Boundary terms in a cluster bound for the t–J–V model on a branched chain with three sites per cell at n = 5/6

Spin-½ electrons move on an infinite one-dimensional lattice with sites A, B and C in each cell, and the operators c are projected so that no site is doubly occupied. Each cell's bonds, with the far end's cell offset in brackets, are of three types:
  α: A–B
  β: A–C
  γ: B–B(1)
Coordination numbers are 2 for A, 3 for B, and 1 for C.

  H = Σ_bonds [−t T_ij + V n_i n_j + J(S_i·S_j − (1/4) n_i n_j)],

with T_ij = Σ_σ (c†_iσ c_jσ + h.c.), n_i = n_i↑ + n_i↓ and S_i the spin at i. Here t = 1, V = 1 and J = 1.5. There are n = 5/6 electrons per site, or 5/2 per cell, and e is the ground-state energy per site.

Take the cluster A0 B0 C0 A1 B1 C1 A2 B2, with sites numbered 1 to 8 in that order. Sites are named by position, so B1 is site B of cell 1. Which equalities between the means of equivalent operators raise its lower bound on e most, starting from equal weights?

Bounds are rounded outwards (lower ones down, upper ones up). Gaps and percentages come from the printed numbers.

Averaging a ground state over the lattice's symmetries keeps its energy and gives equivalent terms equal means. So if a cluster operator h has the same total coefficient, for each type of term, as one cell of H − μ Σ n_i, then 3e − 2.5μ = ⟨h⟩, which is at least the lowest level λ of h over all sectors of particle number and Sᶻ. Each bound has its own best μ, and a cluster's means refer to a mixture of the lowest states of h with the right density. The cluster has the bonds α 12 45 78, β 13 46, γ 25 58. Equal weights give
  h = −(1/3)(T_12 + T_45 + T_78) − 0.5(T_13 + T_25 + T_46 + T_58) + 0.5(S_1·S_2 + S_4·S_5 + S_7·S_8) + (5/24)(n_1 n_2 + n_4 n_5 + n_7 n_8) + 0.75(S_1·S_3 + S_2·S_5 + S_4·S_6 + S_5·S_8) + 0.3125(n_1 n_3 + n_2 n_5 + n_4 n_6 + n_5 n_8) − μ[(1/3)(n_1 + n_2 + n_4 + n_5 + n_7 + n_8) + 0.5(n_3 + n_6)],
and e ≥ −0.4787 at μ ≈ 1.38. The largest sector has 560 states. Some of the means that should agree are (uncertified)
  T_12 0.396, T_45 0.328, T_78 0.206;
  S_1·S_2 −0.159, S_4·S_5 −0.067, S_7·S_8 −0.481;
  n_1 n_2 0.509, n_4 n_5 0.432, n_7 n_8 0.732;
  T_13 0.240, T_46 0.074;
  S_1·S_3 −0.517, S_4·S_6 −0.665;
  n_1 n_3 0.736, n_4 n_6 0.904;
  S_2·S_5 −0.104, S_5·S_8 −0.125;
  n_2 n_5 0.243, n_5 n_8 0.304;
  n_1 0.816, n_4 0.923, n_7 0.943;
  n_2 0.677, n_5 0.502, n_8 0.788;
  n_3 0.920, n_6 0.981.

Upper bounds come from trial states. Uncorrelated sites, filled at random, have energy 125/288. A Fermi sea with one fixed spin direction on each site in a doubled cell (a net spin of 0.08 per site, densities that differ by up to 0.52 on equivalent sites) gives e ≤ −0.0527. Matrix-product states of bond dimension 16, 40 and 100 give e ≤ −0.3881, −0.3930 and −0.3941. A gap is the distance from a lower bound to −0.3941, relative to the energy 125/288 + 0.3941 ≈ 0.8281 gained over the uncorrelated sites.

If operators F and G are equivalent in the lattice, a multiple of F − G may be added to h, and the best one forces ⟨F⟩ = ⟨G⟩. We write S_ij = ½ c†_i σ c_j + h.c. (σ being the Pauli matrices). For the five types of operator whose means disagree most, among simple ones on up to three orbitals, imposing just the most violated relation gives
  S_4·S_5 − S_7·S_8, with mean 0.414: e ≥ −0.4539;
  n_3 S_4·S_5 − n_6 S_7·S_8, with mean 0.407: e ≥ −0.4537;
  n_1 S_4·S_5 − n_4 S_7·S_8, with mean 0.381: e ≥ −0.4534;
  n_4 n_6 n_8 − n_1 n_3 n_5, with mean 0.327: e ≥ −0.4692;
  S_4·S_58 − S_7·S_58, with mean 0.321: e ≥ −0.4557.
Each step below makes such trials and keeps the best, reoptimizing all coefficients. An arrow is a translation, and ~ another symmetry.
step | F | G | their sites | ⟨F⟩, ⟨G⟩ before | both after | lower bound | its rise as a share of the starting gap
1 | n_1 S_4·S_5 | n_4 S_7·S_8 | A0 A1 B1 → A1 A2 B2 | −0.054, −0.435 | −0.136 | −0.4534 | 30%
2 | n_4 T_78 | n_1 T_45 | A1 A2 B2 → A0 A1 B1 | 0.423, 0.202 | 0.279 | −0.4497 | 4.4%
3 | S_1·S_6 | S_6·S_7 | A0 C1 ~ C1 A2 | 0.003, −0.131 | −0.037 | −0.4463 | 4.0%
4 | n_1 T_27 | n_7 T_18 | A0 B0 A2 ~ A2 A0 B2 | 0.040, −0.061 | −0.031 | −0.4456 | 0.8%
5 | n_7 n_8 | n_4 n_5 | A2 B2 → A1 B1 | 0.599, 0.525 | 0.546 | −0.4444 | 1.4%
6 | S_4·S_58 | S_7·S_58 | A1 B1 B2 ~ A2 B1 B2 | −0.083, −0.156 | −0.114 | −0.4429 | 1.8%
7 | n_1 T_23 | n_4 T_56 | A0 B0 C0 → A1 B1 C1 | 0.170, 0.100 | 0.129 | −0.4423 | 0.7%
8 | n_7 T_58 | n_4 T_25 | A2 B1 B2 → A1 B0 B1 | 0.598, 0.527 | 0.561 | −0.4420 | 0.4%
9 | S_7·S_68 | S_4·S_35 | A2 C1 B2 → A1 C0 B1 | 0.046, 0.009 | 0.017 | −0.4412 | 0.9%

Steps 1, 2, 3, 4, 6, 7, 8 and 9 bring in operators that h did not contain. Rounded to three decimals, the final certificate, at μ = 1.255, adds to h
  0.268(n_1 S_4·S_5 − n_4 S_7·S_8) + 0.14(n_4 T_78 − n_1 T_45) + 0.042(S_1·S_6 − S_6·S_7) + 0.018(n_1 T_27 − n_7 T_18) + 0.09(n_7 n_8 − n_4 n_5) + 0.11(S_4·S_58 − S_7·S_58) + 0.062(n_1 T_23 − n_4 T_56) + 0.024(n_7 T_58 − n_4 T_25) + 0.126(S_7·S_68 − S_4·S_35).
With 0, 1, 2, … electrons the lowest levels are about 0.00, −1.31, −2.46, −3.47, −4.02, −4.39, −4.461, −4.461, −4.03. The proved minimum gives e ≥ [−4.4612 + 1.255 × 2.5]/3 ≥ −0.4413. A separate certificate, not shown, has less rounded coefficients, and its own minimum over all particle numbers gives −0.4412.

Optimizing the weights of H's terms imposes 17 relations and gives −0.4443. Whole families add to that:
family | more relations | lower bound | share of that gap closed
+ S_i·S_j | 10 | −0.4370 | 15%
+ T_ij | 10 | −0.4387 | 11%
+ n_i n_j | 10 | −0.4434 | 1.8%
+ n_k n_i n_j | 24 | −0.4434 | 1.8%
+ the families on up to two orbitals together | 30 | −0.4356 | 17%
The single families' largest mismatches at the optimized weights are S_3·S_4 −0.005 against S_6·S_7 −0.102; T_27 0.076 against T_18 −0.054; n_2 n_7 0.572 against n_1 n_8 0.565; n_1 n_3 n_5 0.544 against n_4 n_6 n_8 0.535.
The last row took 1 s from a warm start, and the nine chosen relations reach 87% of its gain over their starting point.

The gap 0.0415 of the best bound splits among the terms of H by the difference of their uncertified means:
term | coefficient per site | mean in the bound | in the best trial state | part of the gap
T_ij on α bonds | −1/3 | 0.3129 | 0.3451 | −0.0107
S_i·S_j on α bonds | 0.5 | −0.1295 | −0.1530 | −0.0118
n_i n_j on α bonds | 5/24 | 0.5408 | 0.5306 | −0.0021
T_ij on β bonds | −1/3 | 0.1109 | 0.0977 | 0.0044
S_i·S_j on β bonds | 0.5 | −0.6089 | −0.6102 | −0.0007
n_i n_j on β bonds | 5/24 | 0.8658 | 0.8790 | 0.0028
T_ij on γ bonds | −1/3 | 0.5966 | 0.4993 | 0.0324
S_i·S_j on γ bonds | 0.5 | −0.1690 | −0.1165 | 0.0263
n_i n_j on γ bonds | 5/24 | 0.3132 | 0.3169 | 0.0008
These approximate parts add up to 0.0414.

Result: −0.4356 ≤ e ≤ −0.3941, a gap of 5.0%. The lower bound comes from adding the families on up to two orbitals together, by a separate certificate that is not shown. The best mean-field energy found, −0.0527, is too high by 0.3414 to 0.3829.